Handy–Bessis bounds for the asymmetric double well 0.25x⁴ − x³ + x

A particle on the whole line has H = ½p² + V, with V = 0.25x⁴ − x³ + x and ħ = m = 1. V has a local minimum of −3.81 at x ≈ 2.88; a local minimum of −0.361 at x ≈ −0.532; a local maximum of 0.420 at x ≈ 0.653. Bound the lowest level, E₀.

Bounds, including derived ones, are rounded outwards (lower ones down, upper ones up). Widths come from the printed numbers.

The lowest state has no node, so μₜ = ∫xᵗψ dx are the moments of a positive measure. For a test function h, (H − E)h = R with
  R = −0.5h″ + (0.25x⁴ − x³ + x − E)h.
At E = E₀, ∫Rψ dx = 0. Taking h = xᵗ gives
  0.25μₜ₊₄ − μₜ₊₃ + μₜ₊₁ − Eμₜ − 0.5t(t − 1)μₜ₋₂ = 0
With μ₀ = 1, in terms of E, μ₁, μ₂ and μ₃,
  μ₄ = 4E − 4μ₁ + 4μ₃
  μ₅ = 16E − 16μ₁ + 4Eμ₁ − 4μ₂ + 16μ₃
  μ₆ = 4 + 64E − 64μ₁ + 16Eμ₁ − 16μ₂ + 4Eμ₂ + 60μ₃
  μ₇ = 16 + 240E − 228μ₁ + 64Eμ₁ − 64μ₂ + 16Eμ₂ + 224μ₃ + 4Eμ₃

Their Hankel matrix must be positive. For instance,
  μ₂μ₄ − μ₃² = 4Eμ₂ − 4μ₁μ₂ + 4μ₂μ₃ − μ₃² ≥ 0
  μ₄μ₆ − μ₅² = 16E − 16μ₁ − 64E²μ₁ + 64Eμ₂ + 16E²μ₂ + 16μ₃ − 16Eμ₃ + 64Eμ₁² − 16E²μ₁² − 64μ₁μ₂ + 16Eμ₁μ₂ + 16μ₁μ₃ − 64Eμ₁μ₃ − 16μ₂² + 64μ₂μ₃ + 16Eμ₂μ₃ − 16μ₃² ≥ 0
Where that fails, some h has R > 0, which the integral above forbids at E₀. At E = −3.3,
  h = x⁴ − 11x³ + 40x² − 55x + 30.8
  h″ = 12x² − 66x + 80
  R = 0.25x⁸ − 3.75x⁷ + 21x⁶ − 52.75x⁵ + 55x⁴ − 27.1x³ + 71x² − 117.7x + 61.64
R is positive, with minimum 0.082 at x ≈ 2.88. As h > 0 too, the local energy E + R/h exceeds E, and E₀ > −3.3 (Barta).
At E = −2,
  h = x⁸ − 12x⁷ + 42x⁶ − 200x⁴ + 10x³ + 900x² − 1384x + 766
  h″ = 56x⁶ − 504x⁵ + 1260x⁴ − 2400x² + 60x + 1800
  R = 0.25x¹² − 4x¹¹ + 22.5x¹⁰ − 41x⁹ − 60x⁸ + 220.5x⁷ + 271x⁶ − 1194x⁵ + 555.5x⁴ + 154x³ + 1616x² − 2032x + 632
R is positive, with minimum 1.2 at x ≈ 3.38. Here h changes sign at x ≈ 1.64 and 3.85. Kept only where h < 0, so that hR < 0, the test function is a trial state of energy below E, so E₀ < −2.
The table has the best bounds found as more moments are used, each with an exactly checked h. Diagonalization guides the search for E. The interval's width is relative to the first excitation energy, E₁ − E₀ ≈ 2.25.

moments up to | matrix size | E₀ | width | seconds
x⁴ | 3 | ≥ −3.9 | — | 0.01
x⁶ | 4 | ≥ −3.9 | — | 0.02
x⁸ | 5 | ≥ −3.1 | — | 0.02
x¹⁰ | 6 | [−2.95, 0.5] | 1.5 | 0.03
x¹² | 7 | [−2.89, −2.15] | 0.33 | 0.03
x¹⁴ | 8 | [−2.62, −2.15] | 0.21 | 0.04
x¹⁶ | 9 | [−2.60, −2.38] | 0.098 | 0.05
x²⁰ | 11 | [−2.511, −2.463] | 0.021 | 0.09
x²⁴ | 13 | [−2.5014, −2.4918] | 0.0043 | 0.1
x²⁸ | 15 | [−2.4978, −2.4959] | 8.4×10⁻⁴ | 0.2
x³² | 17 | [−2.49665, −2.49631] | 1.5×10⁻⁴ | 0.2
x⁴⁰ | 21 | [−2.496500, −2.4964895] | 4.7×10⁻⁶ | 0.4

Any positive factor may multiply both the measure and the test function, which changes the recursion. With moments up to x²⁰, and factors scaled to the diagonalized state's size:

factor | E₀ | width
exp(−0.013x²) | [−2.510, −2.465] | 0.020
exp(−0.03x²) | [−2.511, −2.468] | 0.019
exp(−0.1x²) | [−2.516, −2.483] | 0.015

With the factor exp(−0.1x²),
  R = −0.5h″ + 0.2xh′ + (0.25x⁴ − x³ − 0.02x² + x + 0.1 − E)h
  0.25μₜ₊₄ − μₜ₊₃ − 0.02μₜ₊₂ + μₜ₊₁ + [0.1(2t + 1) − E]μₜ − 0.5t(t − 1)μₜ₋₂ = 0
At E = −2.9,
  h = x⁸ − 30x⁶ − 100x⁵ + 1000x⁴ − 1800x³ + 1500x² − 1000x + 900
  h′ = 8x⁷ − 180x⁵ − 500x⁴ + 4000x³ − 5400x² + 3000x − 1000
  h″ = 56x⁶ − 900x⁴ − 2000x³ + 12000x² − 10800x + 3000
  R = 0.25x¹² − x¹¹ − 7.52x¹⁰ + 6x⁹ + 355.2x⁸ − 1478x⁷ + 1901x⁶ − 1114x⁵ + 3645x⁴ − 4860x³ − 1918x² + 3100x + 1200
R is positive, with minimum 51 at x ≈ −0.450. Also h > 0, so E₀ > −2.9.

moments up to | E₀ with this factor | width | seconds
x⁴ | ≥ −3.9 | — | 0.02
x⁶ | [−3.6, 0.7] | 1.9 | 0.03
x⁸ | [−3.3, 0.2] | 1.6 | 0.04
x¹⁰ | [−2.82, 0.2] | 1.3 | 0.04
x¹² | [−2.78, −1.9] | 0.39 | 0.04
x¹⁴ | [−2.68, −2.35] | 0.15 | 0.04
x¹⁶ | [−2.543, −2.37] | 0.077 | 0.06
x²⁰ | [−2.516, −2.483] | 0.015 | 0.08
x²⁴ | [−2.5006, −2.4944] | 0.0028 | 0.1
x²⁸ | [−2.49683, −2.4957] | 5.0×10⁻⁴ | 0.1
x³² | [−2.49657, −2.49638] | 8.4×10⁻⁵ | 0.2
x⁴⁰ | [−2.4964962, −2.4964918] | 2.0×10⁻⁶ | 0.4

Let E* be the lowest level for V = 0.25x⁴ − 0.5x³ + x. With test functions exp(−0.1x²) h,
  R = −0.5h″ + 0.2xh′ + (0.25x⁴ − 0.5x³ − 0.02x² + x + 0.1 − E)h
  0.25μₜ₊₄ − 0.5μₜ₊₃ − 0.02μₜ₊₂ + μₜ₊₁ + [0.1(2t + 1) − E]μₜ − 0.5t(t − 1)μₜ₋₂ = 0
  μ₄ = −0.4 + 4E − 4μ₁ + 0.08μ₂ + 2μ₃
  μ₅ = −0.8 + 8E − 9.2μ₁ + 4Eμ₁ − 3.84μ₂ + 4.08μ₃
  μ₆ = (1480 + 10200E − 11700μ₁ + 5000Eμ₁ − 6046μ₂ + 2500Eμ₂ + 2700μ₃)/625
At E = −0.2,
  h = x⁴ + 3x³ − 10x² − 20x + 60
  h′ = 4x³ + 9x² − 20x − 20
  h″ = 12x² + 18x − 20
  R = 0.25x⁸ + 0.25x⁷ − 4.02x⁶ + 0.94x⁵ + 29.3x⁴ − 36.9x³ − 34.2x² + 41x + 28
R is positive, with minimum 1.6 at x ≈ −0.698. Also h > 0, so E* > −0.2.
At E = 0.9,
  h = x⁶ + 3x⁵ − 30x⁴ − 50x³ + 400x² − 1000
  h′ = 6x⁵ + 15x⁴ − 120x³ − 150x² + 800x
  h″ = 30x⁴ + 60x³ − 360x² − 300x + 800
  R = 0.25x¹⁰ + 0.25x⁹ − 9.02x⁸ + 3.44x⁷ + 129x⁶ − 228.4x⁵ − 323x⁴ + 880x³ + 40x² − 850x + 400
R is positive, with minimum 22 at x ≈ 0.780. Here h changes sign at x ≈ −1.58 and 2.28, so E* < 0.9.
Moments up to x⁴⁰ put E* in [0.33567807, 0.33567824], and E* − E₀ in [2.83216987, 2.83217444].